Local-energy lower bounds in the ¹Pᵉ sector of charges −1, −1, +3 with masses 1, 1, 3

Particles 1, 2 and 3 have charges −1, −1, +3 and masses 1, 1, 3, and move in continuous space. The first two are identical, with spin ½. With ħ = 1,
H = p₁²/2 + p₂²/2 + p₃²/6 − 3/r₁ − 3/r₂ + 1/r₁₂,
where r₁ and r₂ are measured from particle 3 and p₃ = −p₁ − p₂.
The ¹Pᵉ sector has L = 1, even parity and symmetry in the positions of 1 and 2. It has no s orbitals, so its continuum starts at E∞ = −0.84375, the 2p energy of the pair (1, 3), whose reduced mass is 0.75. Bound the bottom E₁ of its spectrum from below without knowing any higher level, with gaps relative to the binding energy B = E∞ − E₁.

Bounds and the final range are rounded outwards (lower ends down, upper ends up). Gaps come from the printed numbers.

Barta's inequality. Every function of the sector with L_z = 1 is A times a function of r₁, r₂, r₁₂, with wⱼ = xⱼ + iyⱼ and A = w₁z₂ − z₁w₂. Exchange symmetry forces a node on r₁ = r₂. Take φ = N exp(−S) with N = A(r₂² − r₁²), which needn't be normalizable. Writing ψ = φf gives ⟨H⟩ = ∫ |φ|² Σᵢ|∇ᵢf|²/(2mᵢ) + ⟨Hφ/φ⟩, so E₁ is at least the infimum of the local energy Hφ/φ = V + Σᵢ(ΔᵢS − |∇ᵢS|² + 2∇ᵢS·∇ᵢN/N)/(2mᵢ), as the kinetic energy annihilates N. The poles of the potential V cancel if S's slope in each distance is exactly that pair's reduced mass times its attraction, divided by 1 plus the order of N's zero where that pair meets, here 0.75 × 3/2 and −0.5 × 1/3. That gives S₀ = 1.125r₁ + 1.125r₂ − (1/6)r₁₂ and, with θᵢ the angle at particle i,
Hφ/φ = −247/144 + 0.1875 cos θ₁ + 0.1875 cos θ₂ − 0.421875 cos θ₃ + (3 + 0.75 cos θ₃)/(r₁ + r₂),
whose last term is positive and vanishes far out. The rest is least on a straight line, since a stationary triangle would need all three cosines' coefficients to share a strict sign. With particle 1, 2 or 3 in the middle it is −1231/576, −1231/576 or −529/576, so E₁ ≥ −1231/576. Dropping the repulsion and p₃² gives −1.625, which is better. From above, 142 Hylleraas terms give E₁ ≤ −1.0529311, which sets the scale B ≈ 0.2092.

Cubic corrections. Take S = S₀ + P/(ℓ² + r₁² + r₂²) with ℓ = 10, where the cubic P leaves those slopes unchanged wherever two particles meet. Hφ/φ is concave in P, so the best P solves a convex problem. Its terms were dropped one at a time, always the one least missed on a sample of triangles. The table admits them in the reverse order, and gives the best bound so far:
term added | E₁ ≥ | gap/B
(r₁³ + r₂³) | −1.6 | 2.6
(r₁ + r₂)(r₁r₂ − r₁₂²) | −1.382 | 1.6
r₁₂² | −1.27 | 1.0
r₁₂³ | −1.195 | 0.68
[r₁r₂(r₁ + r₂ − r₁₂) + r₁₂(r₁² + r₂²)/2] | −1.176 | 0.59
(r₁² + r₂²) | −1.167 | 0.55
With all the terms, ℓ = 3 gives −1.241, ℓ = 6 gives −1.196 and ℓ = 30 gives −1.261.

Certificates. Clearing denominators turns Hφ/φ − E into a polynomial of degree 12, and its Bernstein coefficients are checked to be nonnegative on boxes of size and shape that cover all triangles, however large. With P's coefficients rounded, which can cost a little,
P = −0.91(r₁³ + r₂³) proves E₁ ≥ −1.6;
P = −0.35(r₁³ + r₂³) − 0.16(r₁ + r₂)(r₁r₂ − r₁₂²) proves E₁ ≥ −1.386;
P = 1.4r₁₂² − 0.74(r₁³ + r₂³) − 0.2r₁₂³ − 0.33(r₁ + r₂)(r₁r₂ − r₁₂²) + 0.18[r₁r₂(r₁ + r₂ − r₁₂) + r₁₂(r₁² + r₂²)/2] proves E₁ ≥ −1.177. On a few triangles, the local energy of S₀ compares as follows with that for the last P, whose three parts use the unrounded slopes:
r₁, r₂, r₁₂ | Hφ/φ for S₀ | S's three slopes | V | terms linear in S | quadratic term | Hφ/φ
3, 6, 6 | −1.26 | 0.997, 0.680, 0.0516 | −1.333 | 1.278 | −1.073 | −1.128
3, 15, 12 | −1.93 | 1.08, 0.281, 0.141 | −1.12 | 1.12 | −0.84 | −0.84
3, 15, 18 | −0.79 | 1.19, 0.343, 0.0812 | −1.144 | 1.107 | −1.020 | −1.057
6, 30, 30 | −1.47 | 1.17, 0.278, 0.131 | −0.5667 | 0.5704 | −1.0470 | −1.0433
12, 15, 3 | −2.00 | 0.741, 0.511, −0.0446 | −0.12 | 0.17 | −0.68 | −0.63
18, 24, 30 | −1.38 | 0.772, 0.422, 0.212 | −0.26 | 0.12 | −0.73 | −0.87

What holds the cubic bound down at ℓ = 10. The dual optimum (uncertified) is a distribution over the triangles where Hφ/φ is least, here with r₁ ≤ r₂. Each row merges nearby triangles and shows the heaviest:
weight | r₁, r₂, r₁₂
46% | 4.76, 4.93, 8.47
35% | 1.11, 4.39, 3.28 (flat)
11% | infinitely large, as ≈ 0 : 1.00 : 1.00 (flat)
8% | 69, 266, 297
< 1% | all others

Higher degrees. Take S = S₀ + P/(ℓ² + r₁² + r₂²)ⁿ, with P of degree 2n + 1 and ℓ from a coarse scan:
n | coefficients | ℓ | E₁ ≥ | gap/B | seconds
1 | 6 | 10 | −1.167 | 0.55 | 0.5
2 | 23 | 20 | −1.06067 | 0.037 | 3
3 | 55 | 10 | −1.053582 | 0.0031 | 10
4 | 106 | 9 | −1.0530224 | 4.4e-4 | 70
So −1.0530224 ≤ E₁ ≤ −1.0529311. The binding energy lies between 0.2091811 and 0.2092724.